Order of two Bloch levels at Γ in an orthorhombic lattice with space group Pnn2

A particle in the infinite continuum has H = −∇² + V, with

V = 0.3 C₁ + 0.2 C₂ − 0.3 C₃ + 0.4 C₄
C₁ = cos x cos y
C₂ = cos x cos z
C₃ = cos x sin z
C₄ = sin x sin y sin z

The coordinates are the phases bᵢ·r of the cell's reciprocal basis, so ∇² = ∂x² + 1.5∂y² + 2∂z², with energies in units of ħ²b₁²/2m. Reciprocal vectors G = (h, j, l) have integer entries, and |G|² = h² + 1.5j² + 2l².

At Bloch vector k = (0, 0, 0), sector A is even under (x, y, z) → (−x, −y, z), and odd under (−x + π, y + π, z + π). Sector B is even under (−x + π, y + π, z + π), and odd under (x + π, −y + π, z + π). Bound their lowest levels, E_A and E_B, and Δ = E_B − E_A.

Bounds are rounded outwards (lower ones down, upper ones up), and each term in a sum's upper bound is rounded up. Percentages and bounds on Δ come from the printed numbers.

Term by term V ≥ −(0.3×1 + 0.2×1 + 0.3×1 + 0.4×1) = −1.2, and subdividing the cell proves V ≥ v = −0.661.

Sector A has symmetrized waves of kinetic energy 1, 1.5, 2, …, of which eight are needed.

function | kinetic energy t | mean square
f₁ = cos x | 1 | 1/2
f₂ = cos y | 1.5 | 1/2
f₃ = cos z | 2 | 1/2
f₄ = sin z | 2 | 1/2
f₅ = cos 2x cos y | 5.5 | 1/4
f₆ = cos 2x cos z | 6 | 1/4
f₇ = cos 2x sin z | 6 | 1/4
f₈ = sin 2x sin y sin z | 7.5 | 1/8

C₁f₁ = (1/2) f₂ + (1/2) f₅
C₂f₁ = (1/2) f₃ + (1/2) f₆
C₃f₁ = (1/2) f₄ + (1/2) f₇
C₄f₁ = (1/2) f₈
Vf₁ = 0.15 f₂ + 0.1 f₃ − 0.15 f₄ + 0.15 f₅ + 0.1 f₆ − 0.15 f₇ + 0.2 f₈

So f₁ has energy θ = 1, and squared couplings (after normalization) w₂ = 0.15² = 0.0225, w₃ = 0.1² = 0.01, w₄ = 0.15² = 0.0225, w₅ = 0.15²/2 = 0.01125, w₆ = 0.1²/2 = 0.005, w₇ = 0.15²/2 = 0.01125 and w₈ = 0.2²/4 = 0.01. W = V − v is nonnegative with mean 0.661 in f₁, so Cauchy–Schwarz gives W ≥ |Wf₁⟩⟨Wf₁|/⟨f₁, Wf₁⟩ (Aronszajn). This rank-one term lifts the lowest level of −∇² + v from 0.339 to at least E, for any E between that and the next level, 0.839, at which Σ w/(t + v − E) ≤ 0.661²/(E − 0.339) − 0.661. At E = 0.76 the left side is 0.0225/0.079 + 0.0325/0.579 + 0.01125/4.079 + 0.01625/4.579 + 0.01/6.079 ≤ 0.285 + 0.057 + 0.003 + 0.004 + 0.002 = 0.351 and the right is at least 0.376, so E_A ≥ 0.76. V averages 0 in f₂, so f₁ + u f₂ has energy (1 + 0.3 u + 1.5 u²)/(1 + u²), and u = −0.28 gives E_A ≤ 0.96.

Sector B starts at t = 1, 2.5, 3.5, …, of which six are needed.

function | t | mean square
g₁ = sin x | 1 | 1/2
g₂ = sin y sin z | 3.5 | 1/4
g₃ = sin 2x cos y | 5.5 | 1/4
g₄ = sin 2x sin z | 6 | 1/4
g₅ = sin 2x cos z | 6 | 1/4
g₆ = cos 2x sin y sin z | 7.5 | 1/8

C₁g₁ = (1/2) g₃
C₂g₁ = (1/2) g₅
C₃g₁ = (1/2) g₄
C₄g₁ = (1/2) g₂ − (1/2) g₆
Vg₁ = 0.2 g₂ + 0.15 g₃ − 0.15 g₄ + 0.1 g₅ − 0.2 g₆

Here θ = 1, and w₂ = 0.2²/2 = 0.02, w₃ = 0.15²/2 = 0.01125, w₄ = 0.15²/2 = 0.01125, w₅ = 0.1²/2 = 0.005 and w₆ = 0.2²/4 = 0.01. Now W has mean 0.661, and E = 0.981 lies between 0.339 and 1.839. The sum is 0.02/1.858 + 0.01125/3.858 + 0.01625/4.358 + 0.01/5.858 ≤ 0.0108 + 0.0030 + 0.0038 + 0.0018 = 0.0194, against 0.661²/0.642 − 0.661 ≥ 0.0195, so E_B ≥ 0.981. V averages 0 in g₂, so g₁ + u g₂ has energy (1 + 0.2 u + 1.75 u²)/(1 + 0.5 u²), and u = −0.08 gives E_B ≤ 0.993.

So far 0.021 ≤ Δ ≤ 0.233, which already puts A lower. Now let P project on a sector's n functions of least kinetic energy, listed above or not. Ritz's upper bound ignores the rest. Schur's lower bound keeps the couplings to them, but lowers V to −0.661 among them. Aronszajn's lowers W = V + 0.661 ≥ 0 to WP(PWP)⁻¹PW, and also bounds the second level, which Temple's inequality needs.

sector | n | Ritz (upper) | Schur | Aronszajn | Temple | (upper − best lower)/splitting | time
A | 1 | 1.00 | 0.73 | 0.76 | −4.37 | 380% | 5 ms
A | 4 | 0.9302 | 0.9202 | 0.9205 | 0.8602 | 15% | 6 ms
A | 10 | 0.9233 | 0.9213 | 0.9213 | 0.9040 | 3.2% | 6 ms
A | 22 | 0.921530 | 0.921492 | 0.921492 | 0.920951 | 0.060% | 7 ms
A | 51 | 0.92149517 | 0.92149456 | 0.92149457 | 0.92147799 | 0.00095% | 12 ms
B | 1 | 1.000 | 0.980 | 0.981 | 0.931 | 30% | 5 ms
B | 4 | 0.9920 | 0.9836 | 0.9837 | 0.9663 | 13% | 5 ms
B | 10 | 0.9863 | 0.9845 | 0.9845 | 0.9793 | 2.8% | 6 ms
B | 22 | 0.9846926 | 0.9846857 | 0.9846857 | 0.9846335 | 0.011% | 6 ms
B | 50 | 0.98468611 | 0.98468607 | 0.98468607 | 0.98468561 | 6.3×10⁻⁵% | 11 ms

Hence 0.06319090 ≤ Δ ≤ 0.06319154, and A is lower. Among all the levels at this k (uncertified), E_A is band 2 and E_B is band 3.

First-order perturbation theory gives Δ = 0, missing the splitting. Second order gives 1 − 0.0225/0.5 − 0.0325/1 − 0.01125/4.5 − 0.01625/5 − 0.01/6.5 ≈ 0.9152115 for A, which is provably too low, by about 9.9% of |Δ|. For B it gives 1 − 0.02/2.5 − 0.01125/4.5 − 0.01625/5 − 0.01/6.5 ≈ 0.9847115, which is provably too high, by about 0.040% of |Δ|.

Against E_A ≈ 0.921495, at n = 10 the Ritz value, 0.923219, is 0.001724 too high and the Schur bound, 0.921310, is 0.000185 too low. The omitted part of the state has mean kinetic energy 7.6 and mean potential −0.03 (uncertified), where the bound assumes −0.661. Giving every omitted function the least of their kinetic energies, 7, makes the Schur bound 0.921087, which multiplies its error by 2.2. Using the floor −1.2 instead makes the Schur bound 0.921122, which multiplies its error by 2.0.